One electron on the bare nuclei of C₃H₅NO₂ (SMILES NC(=O)C1CO1)

The 11 nuclei of C₃H₅NO₂ are fixed by this idealized Z-matrix, in bohr and degrees:
N1
C2 N1 2.55
O3 C2 2.3 N1 123
C4 C2 2.8 N1 116 O3 180
C5 C4 2.85 C2 120 N1 95
O6 C5 2.7 C4 59 C2 −105
H7 N1 1.9 C2 118 O3 5
H8 N1 1.9 C2 120 O3 170
H9 C4 2.05 C2 115 N1 −115
H10 C5 2.05 C4 118 O6 −105
H11 C5 2.05 C4 119 O6 105
One nonrelativistic electron in ℝ³ has H = −½Δ − Σ Zᵢ/rᵢ in atomic units. We enclose the deepest levels of this ion, C₃H₅NO₂⁴⁵⁺.

Bounds are rounded outwards (lower ones down, upper ones up). Percentages come from the printed numbers.

Near a nucleus Z, the other 10 attract by Φ + U₁ + U₂ + …, where the multipole Uₗ has the angular mean square (Mₗrˡ)²/(2l+1), so M₁ is the field. Its 1s level should be near e = −Z²/2 − Φ. Distances are shown rounded, but all sums use them unrounded.
N1: Φ = 6/2.55 + 8/4.26 + 6/4.54 + 6/6.39 + 8/5.30 + 2×1/1.9 + 1/5.93 + 1/8.31 + 1/6.57 ≈ 9.494, so e ≈ −33.994. The fields, 0.92 from C2, 0.44 from O3, 0.29 from C4, 0.29 from O6 and 6 more, combine to M₁ = 1.62; M₂ = 0.500 and M₃ = 0.236.
C2: Φ = 7/2.55 + 8/2.3 + 6/2.8 + 6/4.89 + 8/4.72 + 1/3.83 + 1/3.87 + 1/4.11 + 1/6.63 + 1/5.28 ≈ 12.389, so e ≈ −30.389. The fields, 1.5 from O3, 1.1 from N1, 0.77 from C4, 0.36 from O6 and 6 more, combine to M₁ = 0.261; M₂ = 0.796 and M₃ = 0.452.
O3: Φ = 7/4.26 + 6/2.3 + 6/4.45 + 6/6.20 + 8/6.76 + 1/4.70 + 1/5.94 + 1/5.27 + 1/7.69 + 1/6.26 ≈ 8.613, so e ≈ −40.613. The fields, 1.1 from C2, 0.39 from N1, 0.30 from C4, 0.18 from O6 and 6 more, combine to M₁ = 2.10; M₂ = 0.621 and M₃ = 0.226.
C4: Φ = 7/4.54 + 6/2.8 + 8/4.45 + 6/2.85 + 8/2.74 + 1/6.27 + 1/4.82 + 1/2.05 + 1/4.22 + 1/4.24 ≈ 11.841, so e ≈ −29.841. The fields, 1.1 from O6, 0.77 from C2, 0.74 from C5, 0.40 from O3 and 6 more, combine to M₁ = 1.30; M₂ = 0.485 and M₃ = 0.275.
C5: Φ = 7/6.39 + 6/4.89 + 8/6.20 + 6/2.85 + 8/2.7 + 1/8.02 + 1/6.31 + 1/4.22 + 2×1/2.05 ≈ 10.176, so e ≈ −28.176. The fields, 1.1 from O6, 0.74 from C4, 0.25 from C2, 0.24 from H10 and 6 more, combine to M₁ = 1.85; M₂ = 0.434 and M₃ = 0.227.
O6: Φ = 7/5.30 + 6/4.72 + 8/6.76 + 6/2.74 + 6/2.7 + 1/7.13 + 1/4.55 + 1/4.10 + 1/4.04 + 1/4.05 ≈ 9.289, so e ≈ −41.289. The fields, 0.82 from C5, 0.80 from C4, 0.27 from C2, 0.25 from N1 and 6 more, combine to M₁ = 1.94; M₂ = 0.394 and M₃ = 0.117.

Cutting space into disjoint balls and their exterior, with Neumann conditions, lowers every level. For a nucleus alone in a ball of radius d, the slopes of hydrogen's regular s and p solutions at Zd give floors, in units of Z²: O (d = 0.7) has its first two levels above −0.503×64 and −0.181×64; N (d = 0.8) has its first two levels above −0.503×49 and −0.181×49; C (d = 0.8) has its first two levels above −0.509×36 and −0.193×36; H (d = 0.5) has no level under −3.056. In C2's ball the others attract by at most Σ Z/(distance − 0.8) ≈ 7/1.75 + 8/1.5 + 6/2 + 6/4.09 + 8/3.92 + 1/3.03 + 1/3.07 + 1/3.31 + 1/5.83 + 1/4.48, which rounds up to 17.2. The exterior's potential is harmonic, so it is lowest on some ball's surface. For each ball, here are that attraction, the floors under its first two levels, and the floor under the potential on its surface.
ball | others | first | second | surface
N1 | 12.6 | −37.3 | −21.5 | −21.4
C2 | 17.2 | −35.6 | −24.2 | −24.7
O3 | 10.8 | −43.0 | −22.4 | −22.3
C4 | 16.0 | −34.4 | −23.0 | −23.5
C5 | 13.6 | −32.0 | −20.6 | −21.1
O6 | 11.6 | −43.8 | −23.2 | −23.1
H8 (the worst H) | 13.5 | −16.6 | – | −15.5
So at most 6 levels lie under ρ = −24.7, set by C2's surface, and the ground energy is at least −43.8, against −1058 for the united atom.

With that count, Temple's lower bound lies about σ²/(−24.7 − e) under the energy of a trial function with variance σ². A plain 1s has σ² ≈ M₁²/Z² + 9M₂²/2Z⁴ + 45M₃²/Z⁶. The factor 1 + Σ Uₗ(1/(lZ²) + r/((l+1)Z)), over l ≤ L, cancels those multipoles and gains about 9M₁²/4Z⁴ + 15M₂²/2Z⁶ + 525M₃²/8Z⁸.
N1: σ² ≈ 1.62²/49 + 0.500²/534 + 0.236²/2614 ≈ 0.054, and with every remainder bounded it is at most 0.054, costing 0.054/9.29 = 0.0058. Polarizing gains 0.0025 + 1.6×10⁻⁵ + 6.3×10⁻⁷, and leaves σ² ≤ 0.00072, 8.5×10⁻⁵, 5.6×10⁻⁵ for L = 1, 2, 3.
C2: σ² ≈ 0.261²/36 + 0.796²/288 + 0.452²/1037 ≈ 0.0043, and with every remainder bounded it is at most 0.0045, costing 0.0045/5.69 = 0.00079. Polarizing gains 0.00012 + 0.00010 + 8.0×10⁻⁶, and leaves σ² ≤ 0.0026, 0.00027, 2.8×10⁻⁵ for L = 1, 2, 3.
O3: σ² ≈ 2.10²/64 + 0.621²/910 + 0.226²/5825 ≈ 0.069, and with every remainder bounded it is at most 0.070, costing 0.070/15.9 = 0.0044. Polarizing gains 0.0024 + 1.1×10⁻⁵ + 2.0×10⁻⁷, and leaves σ² ≤ 0.00066, 6.2×10⁻⁵, 4.8×10⁻⁵ for L = 1, 2, 3.
C4: σ² ≈ 1.30²/36 + 0.485²/288 + 0.275²/1037 ≈ 0.048, and with every remainder bounded it is at most 0.048, costing 0.048/5.14 = 0.0093. Polarizing gains 0.0029 + 3.8×10⁻⁵ + 3.0×10⁻⁶, and leaves σ² ≤ 0.00099, 0.00018, 8.1×10⁻⁵ for L = 1, 2, 3.
C5: σ² ≈ 1.85²/36 + 0.434²/288 + 0.227²/1037 ≈ 0.096, and with every remainder bounded it is at most 0.097, costing 0.097/3.48 = 0.028. Polarizing gains 0.0059 + 3.0×10⁻⁵ + 2.0×10⁻⁶, and leaves σ² ≤ 0.0016, 0.00040, 0.00033 for L = 1, 2, 3.
O6: σ² ≈ 1.94²/64 + 0.394²/910 + 0.117²/5825 ≈ 0.059, and with every remainder bounded it is at most 0.060, costing 0.060/16.6 = 0.0036. Polarizing gains 0.0021 + 4.4×10⁻⁶ + 5.4×10⁻⁸, and leaves σ² ≤ 0.00029, 3.6×10⁻⁵, 3.3×10⁻⁵ for L = 1, 2, 3.

Lehmann's method treats the 6 functions together: if (H−λ)(H−ρ) is negative on the span of m of them, m levels lie between λ and ρ. Terms between sites are bounded by Cauchy–Schwarz. This and Ritz's upper bounds take 0.7 s of interval arithmetic. The table has each level's enclosure without polarization, its widths before rounding as L grows, and the best enclosure.
level | near | L=0 | widths at L=1, 2, 3 | best | width/Φ
1 | O6 | [−41.2929, −41.2893] | 2×10⁻⁵, 2×10⁻⁶, 2×10⁻⁶ | [−41.291390, −41.291387] | 3×10⁻⁵%
2 | O3 | [−40.6172, −40.6127] | 4×10⁻⁵, 3×10⁻⁶, 3×10⁻⁶ | [−40.615209, −40.615205] | 5×10⁻⁵%
3 | N1 | [−33.9996, −33.9937] | 8×10⁻⁵, 8×10⁻⁶, 5×10⁻⁶ | [−33.996187, −33.996180] | 7×10⁻⁵%
4 | C2 | [−30.38989, −30.38909] | 0.0004, 5×10⁻⁵, 7×10⁻⁶ | [−30.389330, −30.389321] | 7×10⁻⁵%
5 | C4 | [−29.8505, −29.8411] | 0.0002, 3×10⁻⁵, 2×10⁻⁵ | [−29.84409, −29.84406] | 0.0003%
6 | C5 | [−28.205, −28.176] | 0.0004, 0.0001, 8×10⁻⁵ | [−28.18232, −28.18223] | 0.0009%

The O levels spread over at least 0.676, from O6 up to O3. The C levels spread over at least 2.20, from C2 up to C5. To more digits C5's e is in [−28.1761923, −28.1761922], so level 6 lies between 0.00603 and 0.00613 below it. The balls' −43.8 was 6.1% too low.